Testing a trial state with one node for a quadratic-plus-quartic potential in two dimensions

(a) A particle in two dimensions has H = −∇² + V with V = r⁴/2 − r²/2 (ħ²/2m = 1). E₀ < E₁ < … are its levels among radial states. Here ∇²ψ = ψ″ + ψ′/r, with weight r. The state ψ = (r − 7/8)φ with φ = r e^(−2r) has as many nodes as the eigenfunction of E₁, and mean energy C. Prove or refute the claim E₁ ≤ C.
(b) As in (a), with V = r⁴ − r²/2, ψ = (r − 3/4)φ and φ = r e^(−3r).
(c) As in (a), with V = 2r⁴ − r²/2, ψ = (r − 2/3)φ and φ = r e^(−3r).

Bounds are rounded outwards (lower ones down, upper ones up), and C is rounded towards E₁. Gaps and percentages come from the rounded numbers as printed.

(a) The variational principle covers the trial state only if it is orthogonal to the exact lowest state. Here ψ′/φ = −2r + 15/4 − 7/(8r). Averaging over the normalized φ², ⟨rⁿ⁺¹⟩/⟨rⁿ⟩ = (n + 4)/4, so ⟨1/r²⟩ = 8/3, ⟨1/r⟩ = 4/3, ⟨r⟩ = 1, ⟨r²⟩ = 5/4, ⟨r³⟩ = 15/8, ⟨r⁴⟩ = 105/32, ⟨r⁵⟩ = 105/16 and ⟨r⁶⟩ = 945/64. Then
  norm = ⟨r² − 7r/4 + 49/64⟩ = 5/4 − 7/4 + 49/64 = 17/64
  kinetic = ⟨4r² − 15r + 281/16 − 105/(16r) + 49/(64r²)⟩ = 5 − 15 + 281/16 − 35/4 + 49/24 = 41/48
  potential = ⟨r⁶/2 − 7r⁵/8 − 15r⁴/128 + 7r³/8 − 49r²/128⟩ = 945/128 − 735/128 − 1575/4096 + 105/64 − 245/512 = 9905/4096
so C = (41/48 + 9905/4096)/(17/64) = 40211/3264 > 12.31.

The harmonic potential V₀ = 9r²/4 has levels eₙ = (3/2)(4n + 2). Since
  V − V₀ + 19/5 = r⁴/2 − 11r²/4 + 19/5 = (1/2)(r² − 11/4)² + 3/160 ≥ 0
min–max gives E₁ ≥ 9 − 19/5 = 26/5.

A second Ritz value is always an upper bound. Take φ = e^(−3r²/4) and the orthogonal χ = (r² − 2/3)φ. Matrix elements are taken as (g, Hh) = ∫(g′h′ + Vgh). Averaging over the normalized φ², ⟨rⁿ⁺²⟩/⟨rⁿ⟩ = (n + 2)/3, so ⟨r²⟩ = 2/3, ⟨r⁴⟩ = 8/9, ⟨r⁶⟩ = 16/9 and ⟨r⁸⟩ = 128/27. Then
  (φ, Hφ) = ⟨r⁴/2 + 7r²/4⟩ = 4/9 + 7/6 = 29/18
  (φ, Hχ) = ⟨r⁶/2 + 17r⁴/12 − 25r²/6⟩ = 8/9 + 34/27 − 25/9 = −17/27
  (χ, Hχ) = ⟨r⁸/2 + 13r⁶/12 − 73r⁴/9 + 79r²/9⟩ = 64/27 + 52/27 − 584/81 + 158/27 = 238/81
  ‖χ‖² = ⟨r⁴ − 4r²/3 + 4/9⟩ = 8/9 − 8/9 + 4/9 = 4/9
The Ritz values solve (E − 29/18)(E − 119/18) = 289/324, so E₀ ≤ 37/9 − √((5/2)² + 289/324) = 37/9 − √2314/18 < 1.44 and E₁ ≤ 37/9 + √((5/2)² + 289/324) = 37/9 + √2314/18 < 6.79. That is less than C, so the claim is true here.

So 5.20 ≤ E₁ ≤ 6.79, a gap of 30% of the spacing E₁ − E₀ (5.24). Numerically (uncertified) E₁ ≈ 6.661. On the same scale the lower bound misses it by 28%, and the upper by 2.5%.

(b) Here ψ′/φ = −3r + 17/4 − 3/(4r). Averaging over the normalized φ², ⟨rⁿ⁺¹⟩/⟨rⁿ⟩ = (n + 4)/6, so ⟨1/r²⟩ = 6, ⟨1/r⟩ = 2, ⟨r⟩ = 2/3, ⟨r²⟩ = 5/9, ⟨r³⟩ = 5/9, ⟨r⁴⟩ = 35/54, ⟨r⁵⟩ = 70/81 and ⟨r⁶⟩ = 35/27. Then
  norm = ⟨r² − 3r/2 + 9/16⟩ = 5/9 − 1 + 9/16 = 17/144
  kinetic = ⟨9r² − 51r/2 + 361/16 − 51/(8r) + 9/(16r²)⟩ = 5 − 17 + 361/16 − 51/4 + 27/8 = 19/16
  potential = ⟨r⁶ − 3r⁵/2 + r⁴/16 + 3r³/4 − 9r²/32⟩ = 35/27 − 35/27 + 35/864 + 5/12 − 5/32 = 65/216
so C = (19/16 + 65/216)/(17/144) = 643/51 > 12.60.

The harmonic potential V₀ = 25r²/9 has levels eₙ = (5/3)(4n + 2). Since
  V − V₀ + 25/9 = r⁴ − 59r²/18 + 25/9 = (r² − 5/3)² + r²/18 ≥ 0
min–max gives E₁ ≥ 10 − 25/9 = 65/9.

Take φ = e^(−r²) and the orthogonal χ = (r² − 1/2)φ. Averaging over the normalized φ², ⟨rⁿ⁺²⟩/⟨rⁿ⟩ = (n + 2)/4, so ⟨r²⟩ = 1/2, ⟨r⁴⟩ = 1/2, ⟨r⁶⟩ = 3/4 and ⟨r⁸⟩ = 3/2. Then
  (φ, Hφ) = ⟨r⁴ + 7r²/2⟩ = 1/2 + 7/4 = 9/4
  (φ, Hχ) = ⟨r⁶ + 3r⁴ − 23r²/4⟩ = 3/4 + 3/2 − 23/8 = −5/8
  (χ, Hχ) = ⟨r⁸ + 5r⁶/2 − 45r⁴/4 + 71r²/8⟩ = 3/2 + 15/8 − 45/8 + 71/16 = 35/16
  ‖χ‖² = ⟨r⁴ − r² + 1/4⟩ = 1/2 − 1/2 + 1/4 = 1/4
The Ritz values solve (E − 9/4)(E − 35/4) = 25/16, so E₀ ≤ 11/2 − √((13/4)² + 25/16) = 11/2 − √194/4 < 2.02 and E₁ ≤ 11/2 + √((13/4)² + 25/16) = 11/2 + √194/4 < 8.99. That is less than C, so the claim is true here.

So 7.22 ≤ E₁ ≤ 8.99, a gap of 26% of the spacing E₁ − E₀ (6.81). Numerically (uncertified) E₁ ≈ 8.820. On the same scale the lower bound misses it by 23%, and the upper by 2.5%.

(c) Here ψ′/φ = −3r + 4 − 2/(3r). Averaging over the normalized φ², ⟨rⁿ⁺¹⟩/⟨rⁿ⟩ = (n + 4)/6, so ⟨1/r²⟩ = 6, ⟨1/r⟩ = 2, ⟨r⟩ = 2/3, ⟨r²⟩ = 5/9, ⟨r³⟩ = 5/9, ⟨r⁴⟩ = 35/54, ⟨r⁵⟩ = 70/81 and ⟨r⁶⟩ = 35/27. Then
  norm = ⟨r² − 4r/3 + 4/9⟩ = 5/9 − 8/9 + 4/9 = 1/9
  kinetic = ⟨9r² − 24r + 20 − 16/(3r) + 4/(9r²)⟩ = 5 − 16 + 20 − 32/3 + 8/3 = 1
  potential = ⟨2r⁶ − 8r⁵/3 + 7r⁴/18 + 2r³/3 − 2r²/9⟩ = 70/27 − 560/243 + 245/972 + 10/27 − 10/81 = 85/108
so C = (1 + 85/108)/(1/9) = 193/12 > 16.08.

The harmonic potential V₀ = 4r² has levels eₙ = 2(4n + 2). Since
  V − V₀ + 81/32 = 2r⁴ − 9r²/2 + 81/32 = 2(r² − 9/8)² ≥ 0
min–max gives E₁ ≥ 12 − 81/32 = 303/32.

Take φ = e^(−5r²/4) and the orthogonal χ = (r² − 2/5)φ. Averaging over the normalized φ², ⟨rⁿ⁺²⟩/⟨rⁿ⟩ = (n + 2)/5, so ⟨r²⟩ = 2/5, ⟨r⁴⟩ = 8/25, ⟨r⁶⟩ = 48/125 and ⟨r⁸⟩ = 384/625. Then
  (φ, Hφ) = ⟨2r⁴ + 23r²/4⟩ = 16/25 + 23/10 = 147/50
  (φ, Hχ) = ⟨2r⁶ + 99r⁴/20 − 73r²/10⟩ = 96/125 + 198/125 − 73/25 = −71/125
  (χ, Hχ) = ⟨2r⁸ + 83r⁶/20 − 357r⁴/25 + 223r²/25⟩ = 768/625 + 996/625 − 2856/625 + 446/125 = 1138/625
  ‖χ‖² = ⟨r⁴ − 4r²/5 + 4/25⟩ = 8/25 − 8/25 + 4/25 = 4/25
The Ritz values solve (E − 147/50)(E − 569/50) = 5041/2500, so E₀ ≤ 179/25 − √((211/50)² + 5041/2500) < 2.71 and E₁ ≤ 179/25 + √((211/50)² + 5041/2500) < 11.62. That is less than C, so the claim is true here.

So 9.46 ≤ E₁ ≤ 11.62, a gap of 25% of the spacing E₁ − E₀ (8.76). Numerically (uncertified) E₁ ≈ 11.447. On the same scale the lower bound misses it by 23%, and the upper by 2.0%.